A renormalized lower bound for a spin-½ chain with XIX, XYY, YYX and ZZZ terms

Each site n ∈ ℤ has a spin ½, with Pauli matrices Xₙ, Yₙ, Zₙ, and

H = Σₙ [−XₙXₙ₊₂ + 0.75 (XₙYₙ₊₁Yₙ₊₂ + YₙYₙ₊₁Xₙ₊₂) − 0.5 ZₙZₙ₊₁Zₙ₊₂].

Bound the ground-state energy per site, e, by consistent marginals that a matrix-product tensor compresses.

Bounds are rounded outwards (lower ones down, upper ones up). Gaps come from the printed numbers.

Take the matrix-product state with A(↑) = [[−7, −3], [3, 3]] and A(↓) = [[8, −3], [3, 2]]. On the entries 11, 12, 22 of a symmetric M, its transfer map M → ΣAMAᵀ is [[113, −6, 18], [3, −23, −15], [18, 30, 13]], with leading eigenvalue 116.14. Contracting with the left and right fixed points [[0.851, −0.002], [−0.002, 0.149]] and [[0.851, 0.002], [0.002, 0.149]] (shown rounded) gives ⟨XₙXₙ₊₂⟩ = 0.7842, ⟨XₙYₙ₊₁Yₙ₊₂⟩ = −0.2731, ⟨YₙYₙ₊₁Xₙ₊₂⟩ = −0.2731 and ⟨ZₙZₙ₊₁Zₙ₊₂⟩ = 0.1681, so e ≤ −1.2779. Bond dimension χ = 48 gives e ≤ −1.2874. The best product state found has −1.0765, which puts the correlation energy at about 0.2109. Gaps to −1.2874, in brackets below, are fractions of that.

Minimizing the energy over density matrices of a window whose left and right marginals agree gives e ≥ −1.897 on 3 sites (289%), −1.558 on 4 (128%), −1.327 on 5 (19%), −1.324 on 6 (17%) and −1.310 on 7 (11%), the last in 2 s.

Beyond six sites, keep only ω = (1⊗W⊗1)ρ(1⊗W⊗1)ᵀ, of side 4χ², where W sends the inner spins to the product of their matrices: ↑↑ → [[40, 12], [−12, 0]], ↑↓ → [[−65, 15], [33, −3]], ↓↑ → [[−65, −33], [−15, −3]], ↓↓ → [[55, −30], [30, −5]], and so on. If R and L multiply in one more spin's matrix on the right and on the left, the next length's ω′ ⪰ 0 has tr_right ω′ = (1⊗R)ω(1⊗R)ᵀ and tr_left ω′ = (L⊗1)ω(L⊗1)ᵀ. The true state meets all these conditions whatever the tensor, so each entry below is a lower bound on e. A column ends when it stalls, closes the gap or grows costly.

sites | side of ρ | the tensor above | a χ = 3 tensor with energy −1.2843 | a χ = 4 tensor with energy −1.2857
8 | 256 | −1.309 (10%), 0.2 s | −1.2967 (4.4%), 0.5 s | −1.2940 (3.1%), 4 s
12 | 4096 | −1.308 (9.8%), 0.3 s | −1.2947 (3.5%), 1 s | −1.2911 (1.8%), 14 s
16 | 65536 | −1.308 (9.8%), 0.4 s | −1.2947 (3.5%), 3 s | −1.29101 (1.7%), 26 s

Compression leaves a gap of 0.00361 at best in this table, 6.3 times smaller than the 0.0226 of seven full sites. A random χ = 2 tensor gives −1.324 (17%) on 12 sites. Altogether −1.29101 ≤ e ≤ −1.2874. The lower bound comes from the table's entry for 16 sites and χ = 4, and the upper from the state with χ = 48, by separate certificates that are not printed.

uncertified mean | optimum on 16 sites, χ = 4 | a trial state of large χ
XₙXₙ₊₂ | 0.7410 | 0.7543
XₙYₙ₊₁Yₙ₊₂ | −0.3098 | −0.3030
YₙYₙ₊₁Xₙ₊₂ | −0.3098 | −0.3030
ZₙZₙ₊₁Zₙ₊₂ | 0.1706 | 0.1572